A donor in a parabolic dot and a tilted magnetic field

The dot has frequency 0.5 along an axis at sin²θ = 0.36 to z, and 0.25 across it, and B = 0.5 lies along z. In effective atomic units and without spin, H = ½(p + A)² + 0.065x² + 0.03125y² + 0.09125z² + 0.09xz − 1/r, with A = (−0.25y, 0.25x, 0). Enclose E, the lowest level with odd parity under inversion, in the 3D continuum.

Bounds, including intermediate ones, are rounded outwards (lower ones down, upper ones up). Gaps and percentages come from the printed numbers.

Expanded, H = H₀ − 1/r with H₀ = ½p² + 0.09625x² + 0.0625y² + 0.09125z² + 0.09xz + 0.25L_z. Its normal modes have Ω⁶ − 0.625Ω⁴ + 0.08078Ω² − 1/1024 = 0, or Ω = 0.1160, 0.4013 and 0.6712, with one quantum of 0.1160 for the odd parity. So its spectrum in the sector starts at E₀ ≈ 0.7103.

By the diamagnetic inequality, 0.4(p + A)² − 1/r ≥ −0.5/0.8. The rest of H is at least 0.3107, so E ≥ −0.3143. Giving 0.215p² to the attraction puts its level n = 2 at −0.125/0.43. Then H₀ − 0.215p² has Ω⁶ − 0.41Ω⁴ + 0.029611Ω² − 1.9958e-5 = 0, or Ω = 0.02608, 0.3043 and 0.5628, with one quantum of 0.02608 for the odd parity, so it's at least 0.4726. Together, E ≥ 0.1819. From above, the trial function r e^(−λr) with nℓ, m = 2p, −1 has ⟨H⟩ = 0.5λ² − 0.5λ − 0.25 + 0.613125/λ², and λ = 1.2 gives E ≤ 0.2958.

To prove E ≥ ε, show that H − ε has no negative eigenvalue. For a share t of the kinetic energy, write H − ε = [t(p² + λ²)/2 − 1/r] + W. The bracket is diagonal in the Sturmians, which are Coulomb functions with the common exponent λ and ⟨1/r⟩ = 1. Its entries are tλn − 1, with n = radial nodes + ℓ + 1, so only the first few are negative. If W ≥ 0, then W ≥ WP(PWP)⁻¹PW for any projector P (Aronszajn), and with P on a few Sturmians that leaves a finite matrix.

Now P takes all Sturmians with n ≤ N. The upper bound is Rayleigh–Ritz's in the same shells, with its own λ, and both are checked in interval arithmetic.
N | functions | λ | t | lower | upper | gap/binding | seconds, given λ
2 | 3 | 1.4 | 0.332 | 0.2080 | 0.280 | 0.14 | 0.03
3 | 6 | 1.8 | 0.2342 | 0.2107 | 0.239 | 0.057 | 0.04
4 | 16 | 1.5 | 0.3016 | 0.21262 | 0.2224 | 0.020 | 0.04
6 | 47 | 2 | 0.1982 | 0.21340 | 0.21417 | 0.0016 | 0.07
8 | 104 | 2 | 0.1981 | 0.213566 | 0.213645 | 1.6e-4 | 0.3
11 | 250 | 2.5 | 0.1371 | 0.2136068 | 0.21360937 | 5.2e-6 | 1
14 | 511 | 3 | 0.099 | 0.213608967 | 0.213609009 | 8.5e-8 | 2
With E₀ ≈ 0.7102760968, the binding energy obeys 0.496667087 ≤ E₀ − E ≤ 0.496667130, and relative gaps use its lower end. The earlier lower bounds fall short of the best upper one by 106% (diamagnetic inequality) and 6.4% (shared kinetic energy). For a host like GaAs (mass 0.067, permittivity 12.5) the energy unit is 11.7 meV, so this level lies about 5.81 meV below E₀ at 3.38 T.

Keeping only the lowest angular momenta, at N = 8 and the same λ, with t searched afresh:
max ℓ | its weight in ψ at N = 14 (uncertified) | lower | upper
1 | 0.98385 | 0.2127 | 0.228
3 | 0.01583 | 0.213523 | 0.21410
5 | 3.2e-4 | 0.213563 | 0.213658

The best Ritz function's moments (uncertified), with the first trial's in brackets, are ⟨1/r⟩ ≈ 0.547 (0.600), ⟨x²⟩ ≈ 1.80 (2.08), ⟨y²⟩ ≈ 2.19 (2.08), ⟨z²⟩ ≈ 1.13 (1.04), ⟨xz⟩ ≈ −0.528 (0) and ⟨L_z⟩ ≈ −0.976 (−1.00).

Other levels, bounded the same way:
sector | level | lower | upper | level − E ≥ | ≤
even ℓ | 1 | −0.32656 | −0.32654 | −0.54017 | −0.54014

The sector's lowest level of H + gz² is concave in g, and its slope is the mean ⟨z²⟩. So the chords between lower bounds at ±g and E ≤ 0.213609009 enclose that mean.
g | lower at g | lower at −g | mean ≥ | ≤
0.009 | 0.223441841 | 0.203137496 | 1.092 | 1.164
0.0009 | 0.214618845 | 0.212592738 | 1.1220 | 1.1292
0.00009 | 0.213710238 | 0.213507632 | 1.1247 | 1.1265